Branching on symmetry in a 2-RDM bound: 8 electrons in 6 orbitals of ketene with its C2–O bond stretched to 1.30 Å

Ketene (C₂H₂O, SMILES C=C=O, with its heavy atoms numbered from the left), with its C2–O bond stretched from 1.16 to 1.30 Å. It lies in the yz plane. Bond lengths in Å: C1–C2 1.29. We keep 8 electrons in 6 delocalized RHF/6-31G orbitals, named by their main parts, and freeze the other 14. Filled in the mean field: 1 = sp(O), 2 = px(O) + πx(C1–C2), 3 = πy(C2–O), 4 = px(O) − πx(C1–C2). Empty: 5 = πy*(C2–O), 6 = πx*(C1–C2).

H = Σ h_pq E_pq + ½ Σ (pq|rs)(E_pq E_rs − δ_qr E_ps), where E_pq = a_p†a_q + b_p†b_q, and a and b annihilate up and down electrons. Our bounds are for this finite model, defined by these rounded integrals, with h_pq = h_qp, (pq|rs) = (qp|rs) = (rs|pq) and all others zero. All energies are in millihartree.
h11 = −4699, h22 = −3808, h33 = −3985, h44 = −2868, h55 = −3145, h66 = −2523, h24 = −739, h26 = −153, h35 = 606, h46 = −618
(11|11) = 867, (11|22) = 558, (11|33) = 618, (11|44) = 374, (11|55) = 444, (11|66) = 316, (22|22) = 523, (22|33) = 509, (22|44) = 394, (22|55) = 456, (22|66) = 399, (33|33) = 595, (33|44) = 364, (33|55) = 489, (33|66) = 360, (44|44) = 407, (44|55) = 384, (44|66) = 416, (55|55) = 554, (55|66) = 448, (66|66) = 493
(12|12) = 72, (13|13) = 87, (14|14) = 42, (15|15) = 44, (16|16) = 18, (23|23) = 22, (24|24) = 138, (25|25) = 13, (26|26) = 77, (34|34) = 10, (35|35) = 143, (36|36) = 7, (45|45) = 9, (46|46) = 118, (56|56) = 17
(11|24) = 218, (11|26) = 87, (11|35) = −203, (11|46) = 139, (22|24) = 110, (22|26) = 12, (22|35) = −69, (22|46) = 106, (33|24) = 131, (33|26) = 22, (33|35) = −117, (33|46) = 114, (44|24) = −3, (44|26) = 15, (44|35) = −7, (44|46) = −11, (55|24) = 18, (55|26) = −48, (55|35) = 28, (55|46) = 86, (66|24) = −55, (66|26) = −47, (66|35) = 55, (66|46) = 5
(12|14) = 55, (12|16) = 33, (13|15) = −60, (14|16) = 27, (23|25) = −6, (23|34) = 11, (23|36) = 3, (23|45) = −11, (23|56) = −11, (24|26) = 58, (24|35) = −107, (24|46) = 73, (25|34) = −10, (25|36) = −9, (25|45) = −1, (25|56) = −6, (26|35) = −71, (26|46) = −30, (34|36) = 6, (34|45) = −3, (35|46) = −29, (36|45) = 1, (36|56) = 6, (45|56) = 9

We want a narrow window on the energy E of the lowest singlet. Does symmetry help more than further positivity conditions? The variational 2-RDM (two-electron reduced density matrix) lower bound, or bootstrap, is a semidefinite program. Its unknowns are the one- and two-body moments (expectation values), and it minimizes ⟨H⟩ under conditions that the true state meets. The moments that it finds, the minimizer, need not be those of any state. They can be taken real, and averaged over spin rotations and the changes of orbitals' signs that leave H unchanged. We start with the sum rules ⟨N⟩ = 8, ⟨E_pq N⟩ = 8⟨E_pq⟩ and ⟨S²⟩ = 0, and with ⟨O†O⟩ ≥ 0 for every O that removes two electrons (the P condition), adds two (Q) or moves one (G). Our plan from the start is to branch on a symmetry. In the first step we compare that with some cheap conditions, and then we set a target for the gap. At each later step we try further conditions, going on to larger ones, up to a limit, if none gains much. We shortlist them by their results, and from that list keep the cheapest that meets the target, or else the cheapest that gains at least three quarters as much as the best.

For orbital 1, say, α1 = a1†a1, β1 = b1†b1, α1′ = 1 − α1, n1 = E11, m1 = 2 − n1, S1 is its spin, and z1, s1 and d1 project on zero, single and double occupation. A configuration lists the number of electrons in each orbital. The upper bound comes from a trial state, here the lowest singlet eigenvector, at −17868.188. Its main configurations, with their weights rounded down, are 222200 92.5%, 222002 2.4%, 220220 2.1%, 211211 1.0%, 212102 0.40%, 221210 0.38%. Numbers are computed in floating point unless they are called proved. Proved bounds are rounded outwards. Unproved energies and gains can be off by 1 in their last digit, as we round them so that they add up. Working uses the printed numbers, an expectation value given without working uses the unrounded moments, and a 0 may be a small number rounded.

Step 1. P, Q and G give −17869.557, which leaves a gap of 1.369. We show a few of the moments, rounded, in units of 10⁻⁴. We mostly pick ones that differ a lot from the trial state's, or that a test below depends on.
moment | meaning | trial state | minimizer
m2n6 | holes in orbital 2 times electrons in πx*(C1–C2) | 336 | 386
m4n5 | holes in orbital 4 times electrons in πy*(C2–O) | 73 | 127
m4n6 | holes in orbital 4 times electrons in πx*(C1–C2) | 1126 | 1159
S2·S3 | spin correlation of orbital 2 and πy(C2–O) | −22 | −42
S2·S5 | spin correlation of orbital 2 and πy*(C2–O) | 18 | 32
E53² | a pair from πy(C2–O) to πy*(C2–O) | −2891 | −2974
E62² | a pair from orbital 2 to πx*(C1–C2) | −999 | −1169
Against the trial state, the minimizer changes the terms of H that move no electrons by +2.74. Among the others, it saves most on moving a pair from orbital 2 to πx*(C1–C2) (−1.31), then a pair from πy(C2–O) to πy*(C2–O) (−1.19), then a pair from orbital 4 to πx*(C1–C2) (−0.72).

To find the numbered tests, we scan thousands of simple inequalities at the minimizer, and pick a few that it breaks, favouring short ones with a large estimated gain.

(1) An odd number of electrons in orbitals 2 and 4 leaves a net spin. With Y = m2 + m4 − 2 n6 + 1 and T = S2 + S4, Y + 2Tz is odd, so its square is at least 1, and averaging over rotations gives 3Y² + 4T² ≥ 3.
⟨Y²⟩ = ⟨1 + 3 m2 + 3 m4 + 2 z2 + 2 z4 + 8 d6 + 2 m2m4 − 4 m2n6 − 4 m4n6⟩ = 10000 + 3(250) + 3(601) + 2(41) + 2(264) + 8(334) + 2(72) − 4(386) − 4(1159) = 9799
⟨T²⟩ = ⟨¾ s2 + ¾ s4 + 2 S2·S4⟩ = ¾(168) + ¾(74) + 2(−36) = 109.5
⟨3Y² + 4T² − 3⟩ = 3(9799) + 4(109.5) − 30000 = −165, which is impossible. The trial state gives 55.

Erdahl's T2 condition is ⟨O†O + OO†⟩ ≥ 0 for any sum O of products of a creator followed by two annihilators. The three-body terms cancel. Braces limit O to some orbitals. Three sets in braces give the orbitals for each of O's three factors. Doublet or quartet limits O to that spin. We can ask that a few orbitals have a positive reduced density matrix, with only the electron numbers and spins that the other orbitals can complete. Its higher moments are new unknowns, shared with any other condition on those orbitals.
A condition's cost is its number of Lagrange multipliers: one for an equation or inequality, and r(r + 1)/2 for each spin block with r rows, which makes 2034 for P, Q and G. Its least eigenvalue is that of its matrix at the current minimizer, in the moments' units, with a row for each distinct product of operators. Its gain is the rise in the bound when we add it and solve again. A density matrix has a row for each allowed state. Higher moments are chosen to make the least eigenvalue as large as possible, even where kept conditions share them.
To search for good orbitals for a type of condition, we estimate the gains of many choices, solve with up to three of the most promising, and list the best. Other candidates may just take the orbitals of a numbered test. In all we solve with 10 conditions, and list 5.
condition | cost | least eigenvalue | gain
density matrix of {1,2} | 15 | −0.01 | 0.000
quartet T2 on {2,4,6} | 45 | −6.6 | 0.046
(1) for every choice of orbitals | 60 | – | 0.032
density matrix of {2,4,6} | 91 | −1.5 | 0.263
quartet T2 on {2,3,4,5,6}†{2,6}{4,6} | 120 | −6.6 | 0.099

Now consider symmetry. Every term of H changes the number of electrons in {1}, {3,5} or {1,3,5} by an even amount, so an eigenstate can be taken to have a definite parity there, which is that of the number of singly occupied orbitals.
{1} is even in the trial state, which requires −s1 = 0. The minimizer has ⟨−s1⟩ = 0, which passes this test.
{3,5} is even in the trial state, which requires −s3 + s5 = 0. The minimizer has ⟨−s3 + s5⟩ = −187 + 172 = −15, which shows that it mixes in the other parity.
{1,3,5} is even in the trial state, which requires four inequalities. The minimizer does worst on s1 − s3 + s5 ≥ 0, with ⟨s1 − s3 + s5⟩ = 0 − 187 + 172 = −15, which shows that it mixes in the other parity.

We can add the density matrix of such a set with both parities, or branch: solve once with only its even states and once with only its odd ones, and take the lower of the two bounds.
orbitals | both parities | even | odd | gain
{1} | −17869.557 | −17869.557 | −17190.864 | 0.000
{3,5} | −17869.556 | −17869.355 | −17684.738 | 0.202
{1,3,5} | −17869.550 | −17869.355 | −17684.679 | 0.202
As planned, we branch. Going by the table, we pick {3,5}, which gains less than the best of the conditions above, even though we put a low cap on their cost. The density matrix with both parities already gives 0.001 of that gain. Adding all of T1 instead, as defined below, would gain 0.646 at a cost of 2695. The odd branch is already above the trial state, so only the even one needs more work, and its gap is 1.167. We set a target of 0.15. From now on, a density matrix keeps only the states that can occur in that branch.

Step 2. The unit is now 10⁻⁵.
moment | meaning | trial state | minimizer
d5 | πy*(C2–O) doubly occupied | 2401 | 2634
z2 | orbital 2 empty | 277 | 425
z4 | orbital 4 empty | 2460 | 2628
S3·S4 | spin correlation of πy(C2–O) and orbital 4 | 66 | 133
E62² | a pair from orbital 2 to πx*(C1–C2) | −9990 | −12090

T1 is like T2, but for products of three annihilators. The negative eigenvalues of the whole T1 matrix, over spin orbitals, add up to −2397 in those units, with most weight on products of the orbitals 346 (15%), 355 (14%), 255 (8%) and 345 (8%). Those of T2 add up to −14102, led by 5†46 (8%), 6†56 (5%), 4†45 (5%) and 3†35 (4%).

(2) This tests the amplitude for moving two electrons from orbital 4 and πy*(C2–O) to πy(C2–O) and πx*(C1–C2) with the T2 operators u = b5†a3a5, v = b6†a3a6 and w = b6†a4a5, writing (u,v) for ⟨u†v + vu†⟩.
(u,u) = ⟨α3α5β5′ + α3′α5′β5⟩ = ⟨½ n5 − d5 + ⅔ S3·S5⟩ = ½(6951) − 2634 + ⅔(−1240) ≈ 14.8
(v,v) = ⟨α3α6β6′ + α3′α6′β6⟩ = ⟨½ n6 − d6 + ⅔ S3·S6⟩ = ½(8208) − 3362 + ⅔(123) = 824
(w,w) = ⟨α4α5β6′ + α4′α5′β6⟩ = ⟨½ n5 − ¼ m4n5 + ¼ m4n6 − ¼ n5n6 + ⅓ S4·S5 + ⅓ S4·S6 + ⅓ S5·S6⟩ = ½(6951) − ¼(1055) + ¼(11466) − ¼(2398) + ⅓(−78) + ⅓(−217) + ⅓(−200) ≈ 5314
(u,v) = ⟨−a5†b6†b5a6⟩ = ⟨⅔ S5·S6⟩ = ⅔(−200) ≈ −133
(u,w) = ⟨−a3†b6†b5a4⟩ = ⟨−⅓ E34E65 − ⅙ E64E35⟩ = −⅓(−122) − ⅙(−2504) = 458
(v,w) = ⟨a3†a6†a5a4⟩ = ⟨⅙ E34E65 − ⅙ E64E35⟩ = ⅙(−122) − ⅙(−2504) = 397
For O = 12u + 2v − w, (O,O) = 144(14.8) + 4(824) + 5314 + 48(−133) − 24(458) − 4(397) ≈ −8223, which is impossible. The trial state gives 1003.

(3) W = 5 S3·S5 − 3 S2·S5 vanishes unless πy*(C2–O) has an unpaired electron. If only orbital 3 has one too, W ≥ −15/4, and if only 2 has, W ≥ −¾. If both have, W is ½ in the quartet and −4 or 3 in the doublets. So W ≥ −4 s5.
⟨4 s5 + 5 S3·S5 − 3 S2·S5⟩ = 4(1682) + 5(−1240) − 3(257) = −243, which is impossible. The trial state gives 286.

(4) An odd number of electrons in πx*(C1–C2) leaves a net spin. With Y = n6 − 1 and T = 2 S2 + 2 S4 + S6, Y + 2Tz is odd, so 3Y² + 4T² ≥ 3.
⟨Y²⟩ = ⟨1 − n6 + 2 d6⟩ = 100000 − 8208 + 2(3362) = 98516
⟨T²⟩ = ⟨3 s2 + 3 s4 + ¾ s6 + 8 S2·S4 + 4 S2·S6 + 4 S4·S6⟩ = 3(1584) + 3(680) + ¾(1485) + 8(−347) + 4(−820) + 4(−217) ≈ 982
⟨3Y² + 4T² − 3⟩ = 3(98516) + 4(982) − 300000 = −524, which is impossible. The trial state gives 1149.

We solve with 16 conditions, and list 10.
condition | cost | least eigenvalue | gain
(2) with any coefficients | 6 | −57 | 0.140
T1 on {2,4,6} | 37 | −51 | 0.031
quartet T2 on {2,4,6} | 45 | −75 | 0.105
doublet T1 on {3}{3,5}{2,4,6} | 45 | −108 | 0.074
(4) for every choice of orbitals | 60 | – | 0.015
density matrix of {2,4,6} | 91 | −9.3 | 0.164
(3) for every choice of orbitals | 120 | – | 0.033
density matrices of {2,3,4}, {2,3,5} and {2,4,6} | 204 | −28 | 0.340
T1 on {2,4,5,6} | 220 | −100 | 0.083
quartet T2 on {2,3,4,5}†{2,5,6}{4,5,6} | 300 | −245 | 0.297
We keep the density matrices of {2,3,4}, {2,3,5} and {2,4,6}, and the gap falls to 0.827.

Step 3. The unit is now 10⁻⁴.
moment | meaning | trial state | minimizer
d5 | πy*(C2–O) doubly occupied | 240 | 253
n5 | electrons in πy*(C2–O) | 664 | 683
z3 | πy(C2–O) empty | 235 | 246
m3n5 | holes in πy(C2–O) times electrons in πy*(C2–O) | 1123 | 1160
E53² | a pair from πy(C2–O) to πy*(C2–O) | −2891 | −2960

The negative eigenvalues of T1 add up to −138, led by 355 (12%), 346 (11%), 356 (10%) and 456 (9%). Those of T2 add up to −825, led by 6†35 (6%), 5†46 (6%), 6†56 (5%) and 3†35 (4%).

(5) This tests the amplitude for moving two electrons from orbital 4 and πy*(C2–O) to πy(C2–O) and πx*(C1–C2) with the T2 operators u = b3†a3a5, v = b2†a2a5 and w = b4†a3a6.
(u,u) = ⟨α3β3′α5 + α3′β3α5′⟩ = ⟨½ m3 − z3 + ⅔ S3·S5⟩ = ½(669) − 246 + ⅔(−128) ≈ 3.2
(v,v) = ⟨α2β2′α5 + α2′β2α5′⟩ = ⟨½ m2 − z2 + ⅔ S2·S5⟩ = ½(237) − 35 + ⅔(19) ≈ 96
(w,w) = ⟨α3β4′α6 + α3′β4α6′⟩ = ⟨½ m3 − ¼ m3m4 − ¼ m3n6 + ¼ m4n6 + ⅓ S3·S4 + ⅓ S3·S6 + ⅓ S4·S6⟩ = ½(669) − ¼(63) − ¼(205) + ¼(1152) + ⅓(9) + ⅓(10) + ⅓(−23) ≈ 554
(u,v) = ⟨−a2†b3†b2a3⟩ = ⟨⅔ S2·S3⟩ = ⅔(−24) = −16
(u,w) = ⟨−a6†b3†b4a5⟩ = ⟨−⅓ E34E65 − ⅙ E64E35⟩ = −⅓(−23) − ⅙(−242) = 48
(v,w) = 0
For O = 17u + 3v − w, (O,O) = 289(3.2) + 9(96) + 554 + 102(−16) − 34(48) − 6(0) ≈ −921, which is impossible. The trial state gives 191. Mixing in 921/1112 ≈ 83% of the trial state would repair it, so alone it can close at most that much of the gap.

(6) This tests the amplitude for moving two electrons from orbital 4 and πy*(C2–O) to πy(C2–O) and πx*(C1–C2) with the T1 operators u = a3a5b6, v = b3a5a6, w = a3b5a6 and x = a4a5b5.
(u,u) = ⟨α3α5β6 + α3′α5′β6′⟩ = ⟨½ m3 − ¼ m3n5 − ¼ m3n6 + ¼ n5n6 + ⅓ S3·S5 − ⅓ S3·S6 − ⅓ S5·S6⟩ = 5.5
(v,v) = ⟨β3α5α6 + β3′α5′α6′⟩ = ⟨½ m3 − ¼ m3n5 − ¼ m3n6 + ¼ n5n6 − ⅓ S3·S5 − ⅓ S3·S6 + ⅓ S5·S6⟩ = 82.2
(w,w) = ⟨α3β5α6 + α3′β5′α6′⟩ = ⟨½ m3 − ¼ m3n5 − ¼ m3n6 + ¼ n5n6 − ⅓ S3·S5 + ⅓ S3·S6 − ⅓ S5·S6⟩ = 97.4
(x,x) = ⟨α4α5β5 + α4′α5′β5′⟩ = ⟨½ m4 + d5 − ½ m4n5⟩ = 512.7
(u,v) = ⟨−a3†b6†b3a6⟩ = ⟨⅔ S3·S6⟩ = 6.5
(u,w) = ⟨−a5†b6†b5a6⟩ = ⟨⅔ S5·S6⟩ = −8.8
(u,x) = ⟨a3†b6†b5a4⟩ = ⟨⅓ E34E65 + ⅙ E64E35⟩ = −48.2
(v,w) = ⟨−a3†b5†b3a5⟩ = ⟨⅔ S3·S5⟩ = −85.4
(v,x) = ⟨−a6†b3†b5a4⟩ = ⟨−⅙ E34E65 − ⅓ E64E35⟩ = 84.7
(w,x) = ⟨−a3†a6†a5a4⟩ = ⟨−⅙ E34E65 + ⅙ E64E35⟩ = −36.5
For O = 13u − 8v − 5w + 2x, (O,O) = 169(5.5) + 64(82.2) + 25(97.4) + 4(512.7) − 208(6.5) − 130(−8.8) + 52(−48.2) + 80(−85.4) − 32(84.7) − 20(−36.5) ≈ −851, which is impossible. The trial state gives 465. So alone it can close at most 851/1316 ≈ 65% of the gap.

T2′ extends T2 by letting each of its two squares add its own single annihilators, on any of the same orbitals, to O.
We solve with 22 conditions, and list 12.
condition | cost | least eigenvalue | gain
(6) alone | 1 | – | 0.012
(5) alone | 1 | – | 0.086
T1 on {1,2,3} | 37 | 9526 | 0.000
doublet T1 on {5}{3,5,6}{2,3,4,5} | 120 | −7.0 | 0.062
T1 on {3,4,5,6} | 220 | −6.5 | 0.050
density matrices of {1,2,3}, {1,2,4} and {1,2,5} | 251 | −0.08 | 0.036
quartet T2 on {2,3,4,5}†{2,5,6}{4,5,6} | 300 | −10 | 0.131
quartet T2 on {2,4,5,6}†{2,5,6}{3,5,6} | 300 | −5.3 | 0.170
T2 on {2,3,4}†{2,3}{5,6} | 378 | −3.7 | 0.098
quartet T2 on {2,3,5}†{2,4,5,6}{3,4,5,6} | 465 | −6.4 | 0.230
T2′ on {3,5}†{3,5}{2,4,6} | 673 | −13 | 0.170
T1 on {2,3,4,5,6} | 875 | −15 | 0.240
We keep quartet T2 on {2,3,5}†{2,4,5,6}{3,4,5,6}, and the gap falls to 0.597.

Step 4. The unit is now 10⁻⁵.
moment | meaning | trial state | minimizer
n5 | electrons in πy*(C2–O) | 6640 | 6781
z1 | sp(O) empty | 36 | 41
S2·S3 | spin correlation of orbital 2 and πy(C2–O) | −224 | −262
E41E12 | electrons from sp(O) to orbital 4 and from orbital 2 to sp(O) | 0 | 21
E62E53 | electrons from orbital 2 to πx*(C1–C2) and from πy(C2–O) to πy*(C2–O) | 18999 | 19511
Against the trial state, the minimizer changes the terms of H that move no electrons by +1.08. Among the others, it saves most on moving two electrons from orbital 2 and πy(C2–O) to πy*(C2–O) and πx*(C1–C2) (−0.78), then a pair from πy(C2–O) to πy*(C2–O) (−0.53), then a pair from orbital 2 to πx*(C1–C2) (−0.46).

The negative eigenvalues of T1 add up to −858, led by 355 (22%), 346 (16%), 255 (12%) and 456 (9%). Those of T2 add up to −4448, led by 5†46 (12%), 6†56 (8%), 4†45 (5%) and 3†46 (4%).

(7) This tests the amplitude for moving an electron from orbital 2 to orbital 4 with the T2′ operators u = b1†a1b4, v = α1′a2 and w = β1′a2.
(u,u) = ⟨α1β1′β4 + α1′β1β4′⟩ = ⟨½ m1 − z1 − ⅔ S1·S4⟩ = −1.6, which is already impossible
(v,v) = ⟨α1′α2 + α1′α2′⟩ = ⟨½ m1⟩ = 40.9
(w,w) = ⟨β1′α2 + β1′α2′⟩ = ⟨½ m1⟩ = 40.9
(u,v) = ⟨−a1†b4†b1a2⟩ = ⟨⅙ E42m1 − ⅓ E41E12⟩ = −1.6
(u,w) = ⟨a1†b4†b1a2⟩ = ⟨−⅙ E42m1 + ⅓ E41E12⟩ = 1.6
(v,w) = ⟨α1′β1′⟩ = ⟨z1⟩ = 40.8
For O = u + v − w, (O,O) = −1.6 + 40.9 + 40.9 + 2(−1.6) − 2(1.6) − 2(40.8) = −7.8, which is impossible. The trial state gives 0.

We solve with 17 conditions, and list 10.
condition | cost | least eigenvalue | gain
T2′ on {1}†{1}{2,4} | 58 | −6.0 | 0.003
density matrix of {1,2,4} | 91 | −0.68 | 0.004
density matrix of {2,3,5,6} | 161 | −10 | 0.187
T1 on {2,4,5,6} | 220 | −9.9 | 0.007
density matrices of {1,2,4}, {1,4,5}, {1,4,6} and {1,5,6} | 342 | −1.1 | 0.022
doublet T1 on {2,3,4,5,6} | 820 | −167 | 0.100
quartet T2 on {2,4,5,6}†{2,4,5,6}{3,4,5,6} | 820 | −93 | 0.132
T1 on {2,3,4,5,6} | 875 | −167 | 0.100
T2 on {2,3,4,5,6}†{3,5}{3,4,5,6} | 2155 | −37 | 0.040
doublet T1 | 2485 | −184 | 0.124
We keep the density matrix of {2,3,5,6}, and the gap falls to 0.410.

Step 5.
moment | meaning | trial state | minimizer
z1 | sp(O) empty | 36 | 40
m1n6 | holes in sp(O) times electrons in πx*(C1–C2) | 20 | 78
S1·S4 | spin correlation of sp(O) and orbital 4 | 0 | 2
S2·S4 | spin correlation of orbital 2 and orbital 4 | −407 | −374
E53² | a pair from πy(C2–O) to πy*(C2–O) | −28909 | −29306

The negative eigenvalues of T1 add up to −457, led by 355 (25%), 346 (16%), 255 (15%) and 246 (8%). Those of T2 add up to −2511, led by 5†46 (13%), 6†56 (8%), 4†45 (7%) and 4†25 (4%).

(8) The spin of orbital 4 can couple to sp(O) only while that holds one electron, and S1·S4 is −¾ in a singlet and ¼ in a triplet. So S1·S4 ≤ ¼ s1.
⟨¼ s1 − S1·S4⟩ = ¼(0) − 2 = −2, which is impossible. The trial state gives 0.

(9) W = S1·S5 − S1·S4 vanishes unless sp(O) has an unpaired electron. If only orbital 5 has one too, W ≥ −¾, and if only 4 has, W ≥ −¼. If both have, W is 0 in the quartet and ±½√3 in the doublets. So, rounding down, W ≥ −⅞ s1.
⟨⅞ s1 + S1·S5 − S1·S4⟩ = ⅞(0) + (−2) − 2 = −4, which is impossible. The trial state gives 0.

We solve with 10 conditions, and list 8.
condition | cost | least eigenvalue | gain
(8) alone | 1 | – | 0.004
(9) alone | 1 | – | 0.006
(9) for every choice of orbitals | 120 | – | 0.006
density matrices of {1,2,4,6} and {2,4,5,6} | 647 | −4.9 | 0.162
quartet T2 on {2,4,5,6}†{3,5,6}{2,4,5,6} | 666 | −53 | 0.082
doublet T1 | 2485 | −116 | 0.087
all of T1 | 2695 | −116 | 0.087
quartet T2 on {2,3,4,5,6}†{1,3,4,5,6}{2,3,4,5,6} | 2850 | −113 | 0.102
We keep the density matrices of {1,2,4,6} and {2,4,5,6}, and the gap falls to 0.248.

Step 6.
moment | meaning | trial state | minimizer
z2 | orbital 2 empty | 277 | 310
m3n5 | holes in πy(C2–O) times electrons in πy*(C2–O) | 11232 | 11368
S2·S4 | spin correlation of orbital 2 and orbital 4 | −407 | −382
E53² | a pair from πy(C2–O) to πy*(C2–O) | −28909 | −29194
E62² | a pair from orbital 2 to πx*(C1–C2) | −9990 | −10569

The negative eigenvalues of T1 add up to −74, led by 456 (19%), 255 (16%), 266 (16%) and 355 (14%). Those of T2 add up to −908, led by 3†35 (6%), 5†35 (6%), 6†56 (5%) and 4†26 (5%).

A triangle inequality says that the probabilities of an occupation pattern on three spin orbitals and of its opposite have a nonnegative sum.
condition | cost | least eigenvalue | gain
density matrices of {1,2,3}, {1,2,5}, {1,3,4} and {1,3,5} | 273 | −0.12 | 0.002
all triangle inequalities | 440 | 0 | 0.000
quartet T2 on {2,4,6}†{1,3,4,5,6}{2,3,4,5,6} | 1035 | −19 | 0.034
doublet T1 | 2485 | −18 | 0.022
all of T1 | 2695 | −18 | 0.022
all of T2′ | 30201 | −98 | 0.232
We keep all of T2′, and the gap falls to 0.016.

That meets the target. Without branching, the same additions and the density matrix of {3,5} with both parities would leave 0.018. For comparison, the even branch would leave 0.616 with all of T1 at a cost of 2695, or 0.025 with all of T2′ at a cost of 30201.

For the conditions that we kept, the Lagrange multipliers write H as a constant plus terms with nonnegative expectation values (a sum-of-squares certificate, too long to print). Rounding them and the trial state, checking in exact arithmetic and rounding the result outwards proves that the odd branch is at least −17684.738, and that −17868.204 ≤ E ≤ −17868.187.
Evaluating the certificate in the trial state shows where the remaining gap is, rounded so as to add up: 0.001 in Q, 0.001 in the density matrices of {1,2,4,6} and {2,4,5,6} and 0.014 in all of T2′. The other conditions have under 0.001 each.